Weighted cluster bounds for the t–J model on a chain with triangles and four sites per cell at n = 1/2

Spin-½ electrons move on an infinite one-dimensional lattice with sites A, B, C and D in each cell, and the operators c are projected so that no site is doubly occupied. Each cell's bonds, with the far end's cell offset in brackets, are of four types:
  α: A–B
  β: B–C, B–D
  γ: C–D
  δ: C–D(1)
Coordination numbers are 1 for A, and 3 for B, C and D.

  H = Σ_bonds [−t T_ij + J(S_i·S_j − (1/4) n_i n_j)],

with T_ij = Σ_σ (c†_iσ c_jσ + h.c.), n_i = n_i↑ + n_i↓ and S_i the spin at i. Here t = 1 and J = 1. There are n = 1/2 electrons per site, or 2 per cell, and e is the ground-state energy per site. How well do clusters of 2 to 10 sites bound e from below?

Bounds are rounded outwards (lower ones down, upper ones up). Gaps come from the printed numbers.

Single bonds. First write H as a sum of two-site operators h.
  α, 1 per cell (1 = A, 2 = B): h = −T_12 + S_1·S_2 − 0.25 n_1 n_2. With N = 0 to 2 electrons the lowest levels are 0, −1 and −1.
  β, 2 per cell (1 = B, 2 = C): the same h as α.
  γ, 1 per cell (1 = C, 2 = D): the same h as α.
  δ, 1 per cell (1 = C, 2 = D): the same h as α.
The minima add, so e ≥ [−1 + 2 × (−1) − 1 − 1]/4 = −1.2500.

Upper bounds come from trial states. Uncorrelated sites, filled at random, have energy −5/64. A Fermi sea with one fixed spin direction on each site (a net spin of 0.25 per site) gives e ≤ −0.67869. Matrix-product states of bond dimension 16, 40 and 100 give e ≤ −0.92818, −0.92867 and −0.92868. A gap is the distance from a lower bound to −0.92868, relative to the energy −5/64 + 0.92868 ≈ 0.85056 gained over the uncorrelated sites.

Anderson's clusters. Averaging a ground state over the lattice's symmetries keeps its energy and gives equivalent terms equal means. The equivalent sites are C ~ D. So if a cluster operator h has the same total coefficient, for each type of term, as one cell of H − μ Σ n_i, then 4e − 2μ = ⟨h⟩, which is at least the lowest level λ of h over all sectors of particle number and Sᶻ. Each bound has its own best μ, and a cluster's means refer to a mixture of the lowest states of h with the right density. Several clusters (I, II, …) may share h, and then their λ add. In equal sharing, each of them counts once for every symmetric copy that it has per cell. The table gives the lower bound on e when each total is shared equally, and when the shares are optimized. Sites are named by position, so B1 is site B of cell 1.
row | sites | shape | bonds | largest sector | equal weights | optimized | gap | seconds
(a) | B0 C0 D0; A0 B0 C0; B0 C0 D1 | triangle; path; path | 2β 1γ; 1α 1β; 1β 1δ | 6 | −1.13530 | −1.09785 | 20% | 0.1
(b) | A0 B0 C0; C0 D0 D1; B0 C0 D0 | path; path; triangle | 1α 1β; 1γ 1δ; 2β 1γ | 6 | −1.11607 | −1.09104 | 19% | 0.1
(c) | B0 C0 D0 D1; A0 B0 C0 D0 | triangle, one dangling site; triangle, one dangling site | 2β 1γ 1δ; 1α 2β 1γ | 12 | −1.07337 | −1.04415 | 14% | 0.2
(d) | A0 B0 C0 D0 D1 | triangle, two dangling sites | 1α 2β 1γ 1δ | 30 | −0.98068 | −0.96584 | 4.4% | 0.1
(e) | A0 B0 C0 D0 B1 D1 | triangle, three dangling sites | 1α 3β 1γ 1δ | 90 | −0.98547 | −0.95637 | 3.3% | 0.2
(f) | C0 A1 B1 C1 D1 D2 | triangle, three dangling sites | 1α 2β 1γ 2δ | 90 | −0.94539 | −0.94371 | 1.8% | 0.2
(g) | A0 B0 C0 D0 B1 C1 D1 | two triangles, one dangling site | 1α 4β 2γ 1δ | 210 | −0.97795 | −0.94584 | 2.0% | 0.6
(h) | A0 B0 C0 D0 A1 B1 C1 D1 | two triangles, two dangling sites | 2α 4β 2γ 1δ | 560 | −0.96712 | −0.94467 | 1.9% | 0.5
(i) | A0 B0 C0 D0 A1 B1 C1 D1 D2 | two triangles, three dangling sites | 2α 4β 2γ 2δ | 1680 | −0.95588 | −0.93513 | 0.76% | 3
(j) | B0 C0 D0 A1 B1 C1 D1 B2 C2 D2 | three triangles, one dangling site | 1α 6β 3γ 2δ | 4200 | −0.97399 | −0.93453 | 0.69% | 8
(k) | C0 A1 B1 C1 D1 A2 B2 C2 D2 D3 | two triangles, four dangling sites | 2α 4β 2γ 3δ | 4200 | −0.94388 | −0.93275 | 0.48% | 6
With equal weights (e), (g), (h), (i) and (j) each lose to some smaller cluster. Optimized, (i) with 9 sites beats every equal-weight row. At equal size, optimized (k) beats (j) despite having fewer bonds.

Number the sites as listed, from 1. Row (a) has bonds β 12 13, γ 23 in I, α 12, β 23 in II and β 12, δ 23 in III. Its optimized weights, at μ = −1.24, round to
  h on I = −0.39(T_12 + T_13)/2 − T_23 + 0.21(S_1·S_2 + S_1·S_3)/2 + S_2·S_3 + 0.45(n_1 n_2 + n_1 n_3)/2 − 0.25 n_2 n_3 − 0.1 n_1 + 0.71(n_2 + n_3)/2.
  h on II = −T_12 − 0.93 T_23 + S_1·S_2 + 0.98 S_2·S_3 − 0.25 n_1 n_2 − 0.59 n_2 n_3 + 1.24 n_1 + 0.77 n_2 + 0.54 n_3.
  h on III = −0.68 T_12 − T_23 + 0.81 S_1·S_2 + S_2·S_3 − 0.36 n_1 n_2 − 0.25 n_2 n_3 + 0.57 n_1 + 0.82 n_2 + 0.41 n_3.
With 0, 1, 2, … electrons the lowest levels are about 0.00, −0.760, −0.760, 0.06 on I; 0.00, −0.566, −0.570, 0.72 on II; 0.00, −0.585, −0.583, 0.28 on III. The proved minima give e ≥ [−0.76042 − 0.56983 − 0.58516 − 1.24 × 2]/4 ≥ −1.09886. A separate certificate, not shown, has less rounded coefficients, and its own minima over all particle numbers give −1.09785.

Row (d) has bonds α 12, β 23 24, γ 34, δ 35. Its optimized weights, at μ = −0.41, round to
  h = −T_12 − 1.62 T_23 − 0.38 T_24 − T_34 − T_35 + S_1·S_2 + 2.01 S_2·S_3 − 0.01 S_2·S_4 + S_3·S_4 + S_3·S_5 − 0.25 n_1 n_2 − 0.37 n_2 n_3 − 0.13 n_2 n_4 − 0.25 n_3 n_4 − 0.25 n_3 n_5 + 0.41 n_1 + 0.41 n_2 + 0.95 n_3 − 0.15 n_4 + 0.02 n_5.
The levels are about 0.00, −1.94, −3.045, −3.042, −2.74, −1.81. The proved minimum gives e ≥ [−3.04543 − 0.41 × 2]/4 ≥ −0.96636. A separate certificate with less rounded coefficients gives −0.96584.

Row (e) has bonds α 12, β 23 24 56, γ 34, δ 36. Its optimized weights, at μ = −0.591, round to
  h = −T_12 − 1.356 T_23 − 0.258 T_24 − 0.386 T_56 − T_34 − T_36 + S_1·S_2 + 1.643 S_2·S_3 − 0.348 S_2·S_4 + 0.705 S_5·S_6 + S_3·S_4 + S_3·S_6 − 0.25 n_1 n_2 − 0.141 n_2 n_3 − 0.07 n_2 n_4 − 0.289 n_5 n_6 − 0.25 n_3 n_4 − 0.25 n_3 n_6 + 0.591 n_1 + 0.269 n_2 + 0.322 n_5 + 0.806 n_3 − 0.116 n_4 + 0.492 n_6.
The levels are about 0.00, −1.75, −2.643, −2.644, −2.643, −2.32, −1.45. The proved minimum gives e ≥ [−2.64355 − 0.591 × 2]/4 ≥ −0.95639. A separate certificate with less rounded coefficients gives −0.95637.

Row (f) has bonds α 23, β 34 35, γ 45, δ 15 46. In its certificate, at μ = −0.3, h is the sum over rows of the coefficient times the average of the operators.
operators | equal share | mean at equal shares (uncertified) | optimized coefficient, rounded
n_i on C and D, total 0.6:
  n_1, n_6 | 1/2 | 0.31 | 0.16
  n_4, n_5 | 1/2 | 0.60 | 0.44
The terms that leave no choice add −T_23 − 2(T_34 + T_35)/2 − T_45 − (T_15 + T_46)/2 + S_2·S_3 − 0.25 n_2 n_3 + 2(S_3·S_4 + S_3·S_5)/2 − 0.5(n_3 n_4 + n_3 n_5)/2 + S_4·S_5 − 0.25 n_4 n_5 + (S_1·S_5 + S_4·S_6)/2 − 0.25(n_1 n_5 + n_4 n_6)/2 + 0.3 n_2 + 0.3 n_3.
The levels are about 0.00, −1.98, −3.126, −3.175, −3.175, −2.83, −1.90. The proved minimum gives e ≥ [−3.17486 − 0.3 × 2]/4 ≥ −0.94372. A separate certificate with less rounded coefficients gives −0.94371. Equal weights let ⟨n_4⟩ exceed ⟨n_1⟩ by 0.29, and the optimum brings both to about 0.57.

The gap 0.01503 of (f) splits among the terms of H by the difference of their uncertified means:
term | coefficient per site | mean in the bound | in the best trial state | part of the gap
T_ij on α bonds | −0.25 | 0.6313 | 0.6513 | −0.0050
T_ij on β bonds | −0.5 | 0.5927 | 0.5909 | 0.0009
T_ij on γ bonds | −0.25 | 0.6480 | 0.6605 | −0.0031
T_ij on δ bonds | −0.25 | 0.4445 | 0.3476 | 0.0242
S_i·S_j on α bonds | 0.25 | −0.0425 | −0.0486 | −0.0015
n_i n_j on α bonds | −0.0625 | 0.0698 | 0.0700 | −0.00001
S_i·S_j on β bonds | 0.5 | −0.1861 | −0.1835 | 0.0013
n_i n_j on β bonds | −0.125 | 0.2741 | 0.2730 | 0.0001
S_i·S_j on γ bonds | 0.25 | −0.1237 | −0.1312 | −0.0019
n_i n_j on γ bonds | −0.0625 | 0.2354 | 0.2252 | 0.0006
S_i·S_j on δ bonds | 0.25 | −0.0434 | −0.0422 | 0.0003
n_i n_j on δ bonds | −0.0625 | 0.2823 | 0.2968 | −0.0009

Result: −0.93275 ≤ e ≤ −0.92868, a gap of 0.48%. The lower bound comes from row (k), by a separate certificate that is not shown. The best mean-field energy found, −0.67869, is too high by 0.24999 to 0.25406.